A donor at the centre of a square quantum well

An electron between hard walls at z = 0 and 1.5 has H = ½p² − 1/r, with r measured from z = 0.75 on the axis, in effective atomic units. In the continuum, enclose E, the lowest level with L_z = 0 that is even about the midplane, measured from (2/9)π².

Bounds are rounded outwards (lower ones down, upper ones up), with the costs Δ rounded down, and θ and the lowest K up. Percentages come from the printed bounds, and the one after “at most” is rounded up.

With ρ the distance in the plane, 1/r ≤ 1/ρ gives the two-dimensional level n = 1/2, E ≥ −2.

Subband n is sin(nπz/1.5). The next six subbands of even parity, 3, 5, 7, 9, 11 and 13, cost 8, 24, 48, 80, 120 and 168 times (2/9)π² more than the lowest, or at least Δ = 17.5, 52.6, 105, 175, 263 and 368. Hydrogen's ground state gives ⟨1/r⟩ ≤ √(2⟨K⟩) for the whole kinetic energy K. The ratio of that bound to K's excess over the threshold falls as K grows. So in the higher subbands it is greatest at their lowest K, about 19.8, where it's √39.6/17.5 ≤ θ = 0.36. So 0.64Δ is left after the attraction. Let V(ρ) be the elements of 1/r from the lowest subband, with V₁ the diagonal one. Keeping that subband alone, the planar well of depth V₁ bounds E from above. Completing a square with each higher subband's remaining cost gives the deeper well W = V₁ + ΣV²/(0.64Δ), which bounds it from below. The table shows three of the V. Its W sums five, unrounded, and charges the rest of the variance to the sixth Δ.
ρ | 1/ρ | V₁ | V to 3 | V to 5 | V to 7 | variance of 1/r | W | 0.67/ρ + 0.49
0.06 | 16.7 | 6.44 | −3.3 | 2.0 | −1.4 | 19 | 7.60 | 11.7
0.09 | 11.1 | 5.41 | −2.4 | 1.3 | −0.75 | 8.4 | 5.99 | 7.93
0.1 | 10.0 | 5.15 | −2.2 | 1.1 | −0.63 | 6.7 | 5.63 | 7.19
0.2 | 5.00 | 3.51 | −1.0 | 0.29 | −0.12 | 1.1 | 3.61 | 3.84
0.3 | 3.33 | 2.67 | −0.54 | 0.088 | −0.029 | 0.30 | 2.70 | 2.72
0.4 | 2.50 | 2.15 | −0.31 | 0.024 | −0.0099 | 0.099 | 2.16 | 2.17
0.6 | 1.67 | 1.54 | −0.13 | −0.0037 | −0.0034 | 0.017 | 1.54 | 1.61
0.9 | 1.11 | 1.07 | −0.047 | −0.0048 | −0.0018 | 0.0023 | 1.07 | 1.23
1 | 1.00 | 0.967 | −0.036 | −0.0041 | −0.0015 | 0.0013 | 0.967 | 1.16
2 | 0.500 | 0.496 | −0.0051 | −8.4e-4 | −2.9e-4 | 2.7e-5 | 0.496 | 0.825
The last column is proved to exceed W, so E ≥ −0.49 − 0.67²/(2·0.5²) ≥ −1.39. The mean squared separation along z is 2.25·(1/12 − 0.5/π²) ≈ 0.0735, so far out V₁ ≈ 1/ρ − 0.0368/ρ³.

Fine staircases put V₁'s level between −1.0271 and −1.0192, so E ≤ −1.0192. All the V² add up to the variance of 1/r in the lowest subband, so W's sum can stop after a few terms, with the remainder charged to the next Δ:
terms | next Δ | lower | gap/binding | seconds
0 | 17.5 | −1.1101 | 8.9% | 0.7
1 | 52.6 | −1.0809 | 6.1% | 0.7
2 | 105 | −1.0763 | 5.6% | 0.7
3 | 175 | −1.0749 | 5.5% | 0.7
5 | 368 | −1.0740 | 5.4% | 0.7
So one subband misses at most 5.4% of the binding energy, which is taken at the upper bound. The staircases' own error is 14% of the last gap.

The one-subband state has ⟨ρ⟩ ≈ 0.826 and ⟨V₁⟩ ≈ 1.65, and ⟨V²⟩/Δ is 0.42/17.5 ≈ 0.024 for 3, 0.13/52.6 ≈ 0.0025 for 5, 0.065/105 ≈ 6.2e-4 for 7, 0.039/175 ≈ 2.2e-4 for 9 and 0.026/263 ≈ 9.9e-5 for 11 (uncertified).

Scaling the whole geometry, with each E measured from its own subband:
width | θ | lower | upper | gap/binding
0.45 | 0.11 | −1.4702 | −1.4595 | 0.73%
0.9 | 0.22 | −1.2400 | −1.2147 | 2.1%
1.2 | 0.29 | −1.1434 | −1.1051 | 3.5%
1.5 | 0.36 | −1.0740 | −1.0192 | 5.4%
1.8 | 0.44 | −1.0274 | −0.9493 | 8.2%